Classical Heisenberg spins on the bcc lattice, with J₁, J₂, J₃, J₄ and J₆

The infinite bcc lattice consists of the integer points (x, y, z) with all three coordinates even or all odd, with metric R² = x² + y² + z². Each site has a classical unit vector S in three dimensions, and H = Σ J Sᵢ·Sⱼ, counting each pair once, with couplings labelled by symmetry class.

class | R² | example | pairs per site
1 | 3 | (0,0,0) to (1,1,1) | 4
2 | 4 | (0,0,0) to (2,0,0) | 3
3 | 8 | (0,0,0) to (2,2,0) | 6
4 | 11 | (0,0,0) to (3,1,1) | 12
6 | 16 | (0,0,0) to (4,0,0) | 3

Bound the ground-state energy per site, E₀, for (J₁, J₂, J₃, J₄, J₆) = (−6, −4, 3, 5, 5), (8, 3, −7, 4, −7), (5, −4, 1, −1, −1) and (10, −4, 2, −3, −2).

Decimal bounds are rounded outwards (lower ones down, upper ones up). The field that saturates the spins is rounded up, and gaps come from the printed bounds.

The Luttinger–Tisza method relaxes |S| = 1 on every site to ⟨|S|²⟩ = 1 on average. The energy is then a quadratic form in Fourier modes, so E₀ ≥ min λ(k), where λ is Λ = ½ Σ J e^(ik·r), summed over the separations r. Here k·r = ux + vy + wz.
Λ = 4J₁ cos u cos v cos w + J₂(cos 2u + cos 2v + cos 2w) + 2J₃(cos 2u cos 2v + cos 2u cos 2w + cos 2v cos 2w) + 4J₄(cos 3u cos v cos w + cos u cos 3v cos w + cos u cos v cos 3w) + J₆(cos 4u + cos 4v + cos 4w)

Symmetric points of the zone give:
k₁ = (0°, 0°, 0°): 4J₁ + 3J₂ + 6J₃ + 12J₄ + 3J₆
k₂ = (180°, 0°, 0°): 3J₂ + 6J₃ + 3J₆ − 4J₁ − 12J₄
k₃ = (90°, 90°, 0°): 3J₆ − J₂ − 2J₃
k₄ = (90°, 90°, 90°): 6J₃ + 3J₆ − 3J₂

For (−6, −4, 3, 5, 5), in terms of each class's mean C = ⟨Sᵢ·Sⱼ⟩, the energy per site is E = −24C₁ − 12C₂ + 18C₃ + 60C₄ + 15C₆ ≥ −129. A squared sum of the spins a, b, c, … of a cluster is never negative, and averaging it over the cluster's symmetry images constrains these means. Brackets give the classes of its pairs. Elaborate squares can do better than simple ones, but are listed only where they match the best bound from λ.
On the tetrahedron a (3,1,−1), b (0,0,0), c (0,2,0), d (3,1,1) [ad, bc in class 2; ab, ac, bd, cd in 4], ⟨|a + b + c + d|²⟩ = 4 + 4C₂ + 8C₄, so L₁ = 1 + C₂ + 2C₄ ≥ 0.
On the 5-site cluster a (0,0,0), b (1,1,1), c (3,1,1), d (1,3,1), e (0,0,2) [ab, be in 1; ae, bc, bd in 2; cd in 3; ac, ad, ce, de in 4], L₂ = ⟨|a − b + c + d + e|²⟩ = 5 − 4C₁ − 2C₂ + 2C₃ + 8C₄ ≥ 0.
On the regular octahedron a (0,0,−2), b (0,−2,0), c (−2,0,0), d (2,0,0), e (0,2,0), f (0,0,2) [ab, ac, ad, ae, bc, bd, bf, ce, cf, de, df, ef in 3; af, be, cd in 6], ⟨|a + b + c + d + e + f|²⟩ = 6 + 24C₃ + 6C₆, so L₃ = 1 + 4C₃ + C₆ ≥ 0.
On a (1,−1,−1), b (0,0,0), c (4,0,0), d (1,1,1) [ab, bd in 1; ad in 3; ac, cd in 4; bc in 6], L₄ = ⟨|a + b + 2c + d|²⟩ = 7 + 4C₁ + 2C₃ + 8C₄ + 4C₆ ≥ 0. So E + 51 = (6/5)L₁ + (33/5)L₂ + (9/10)L₃ + (3/5)L₄ + (117/10)(1 + C₆) ≥ 0.
In floating point, λ = 57, −15, 13, 45 at the symmetric points. A numerical search suggests the line k = (q, q, q). Along it, with t = cos q, λ = 240t⁵ + 192t⁴ − 204t³ − 216t² + 45, which is least at t = 0.7311. The least found is −45.1886, at k = (43°, 43°, 43°). A grid of N steps along each reciprocal period misses at most B(2π/N)²/8, where B sums bounds on Λ's second derivatives in those phases. With B = 582, the grids N = 8, 64, 8192 (refined only where needed, in interval arithmetic) have the least λ = −44.6985, −45.0997, −45.1886, and so prove E₀ ≥ −89.6, −45.81, −45.1887, in 0.3 s.
Coplanar spins at azimuth k·r on the site at r, with k = (43°, 43°, 43°), all at polar angle 90° (as whenever none is given), have C = (0.391185, 0.069756, 0.004866, −0.336610, −0.990268) and E ≤ −45.1885. So −45.1887 ≤ E₀ ≤ −45.1885. Relative to the size of the upper bound, the gaps were 185% (bonds), 13% (squares) and 0.00044% (Luttinger–Tisza, all from the grid and rounding). The lower bound used only ⟨|S|²⟩ = 1, so it holds for every mode. The uniform mode has eigenvalue 57, so at magnetization M, E ≥ −45.1887 + 102.1887M², and a field h ≥ 204.38, which adds −hM, saturates the spins.

For (8, 3, −7, 4, −7), E = 32C₁ + 9C₂ − 42C₃ + 48C₄ − 21C₆ ≥ −152. Better, E + 134 = 9L₁ + 32(1 + C₁) + 42(1 − C₃) + 30(1 + C₄) + 21(1 − C₆) ≥ 0.
Here λ = 26, −134, −10, −72 at the symmetric points. The least found is −134, at k₂.
Collinear spins with k = (180°, 0°, 0°) have C = (−1, 1, 1, −1, 1) and E = −134. So E₀ = −134. The gaps were 13% (bonds) and 0 (squares).

For (5, −4, 1, −1, −1), E = 20C₁ − 12C₂ + 6C₃ − 12C₄ − 3C₆ ≥ −53.
On the square a (0,0,0), b (2,0,0), c (0,2,0), d (2,2,0) [ab, ac, bd, cd in 2; ad, bc in 3], ⟨|a − b − c + d|²⟩ = 4 − 8C₂ + 4C₃, so L₅ = 1 − 2C₂ + C₃ ≥ 0.
On the centred tetrahedron a (0,0,0), b (2,2,0), c (1,1,1), d (2,0,2), e (0,2,2) [ac, bc, cd, ce in 1; ab, ad, ae, bd, be, de in 3], ⟨|a + b + 2c + d + e|²⟩ = 8 + 16C₁ + 12C₃, so L₆ = 2 + 4C₁ + 3C₃ ≥ 0.
On a (0,0,0), b (1,1,1), c (3,1,1), d (0,2,2) [ab, bd in 1; bc in 2; ad in 3; ac, cd in 4], L₇ = ⟨|a + 2b − c + d|²⟩ = 7 + 8C₁ − 4C₂ + 2C₃ − 4C₄ ≥ 0.
On a (0,0,0), b (2,0,0), c (−1,1,1), d (3,1,1) [ac, bd in 1; ab in 2; ad, bc in 4; cd in 6], ⟨|b + d − a − c|²⟩ = 4 + 4C₁ − 2C₂ − 4C₄ − 2C₆, so L₈ = 2 + 2C₁ − C₂ − 2C₄ − C₆ ≥ 0. So E + 19 = (3/2)L₅ + (1/2)L₆ + (3/2)L₇ + 3L₈ ≥ 0.
Here λ = −1, −17, −1, 15 at the symmetric points. A numerical search suggests the line k = (q, 0, 0). Along it, with t = cos q, λ = −8t⁴ − 16t³ + 8t² + 24t − 9, which is least at t = −0.7071. The least found is −18.3137, at k = (135°, 0°, 0°). With B = 168, the grids N = 8, 64, 8192 each have the least λ = −18.3137, and so prove E₀ ≥ −31.3, −18.52, −18.3138, in 0.5 s.
Coplanar spins with k = (135°, 0°, 0°) have C = (−0.707107, 2/3, 1/3, −0.235702, 1/3) and E ≤ −18.3137. So −18.3138 ≤ E₀ ≤ −18.3137. The gaps were 189% (bonds), 3.7% (squares) and 0.00055% (Luttinger–Tisza, all from the grid and rounding).

For (10, −4, 2, −3, −2), E = 40C₁ − 12C₂ + 12C₃ − 36C₄ − 6C₆ ≥ −106.
On a (0,0,0), b (2,2,0), c (−1,1,1), d (3,1,1), e (2,0,2), f (0,2,2) [ac, bd, cf, de in 1; ab, ae, af, be, bf, ef in 3; ad, bc, ce, df in 4; cd in 6], ⟨|b + d + e − a − c − f|²⟩ = 6 + 8C₁ − 4C₃ − 8C₄ − 2C₆, so L₉ = 3 + 4C₁ − 2C₃ − 4C₄ − C₆ ≥ 0.
On a (0,0,−2), b (0,−2,0), c (−2,0,0), d (0,0,0), e (1,1,1) [de in 1; ad, bd, cd in 2; ab, ac, bc in 3; ae, be, ce in 4], ⟨|2d + e − a − b − c|²⟩ = 8 + 4C₁ − 12C₂ + 6C₃ − 6C₄, so L₁₀ = 4 + 2C₁ − 6C₂ + 3C₃ − 3C₄ ≥ 0.
On the sites of L₂, ⟨|a + 2b − c − d + e|²⟩ = 8 + 8C₁ − 6C₂ + 2C₃ − 8C₄, so L₁₁ = 4 + 4C₁ − 3C₂ + C₃ − 4C₄ ≥ 0.
On the sites of L₂, L₁₂ = ⟨|a + b − c − d + e|²⟩ = 5 + 4C₁ − 2C₂ + 2C₃ − 8C₄ ≥ 0.
On a (1,−1,−1), b (−2,0,0), c (0,0,0), d (2,0,0), e (1,1,1) [ac, ad, ce, de in 1; bc, cd in 2; ae in 3; ab, be in 4; bd in 6], L₁₃ = ⟨|a − b + c + d + e|²⟩ = 5 + 8C₁ + 2C₃ − 4C₄ − 2C₆ ≥ 0. So E + 2392/71 = (18/71)L₉ + (28/71)L₁₀ + (144/71)L₁₁ + (126/71)L₁₂ + (204/71)L₁₃ ≥ 0.
Here λ = −2, −10, −6, 18 at the symmetric points. A numerical search suggests the line k = (q, 0, 0). Along it, with t = cos q, λ = −16t⁴ − 48t³ + 24t² + 52t − 14, which is least at t = −1/2. The least found is −29, at k = (120°, 0°, 0°). With B = 378, the grids N = 8, 64, 8192 have the least λ = −28, −28.9731, −29.0000, and so prove E₀ ≥ −57.2, −29.43, −29.0001, in 0.9 s.
Coplanar spins with k = (120°, 0°, 0°) have C = (−1/2, 1/2, 0, 0, 1/2) and E = −29. So −29.0001 ≤ E₀ ≤ −29. The gaps were 266% (bonds), 16% (squares) and 0.00034% (Luttinger–Tisza, all from the grid and rounding).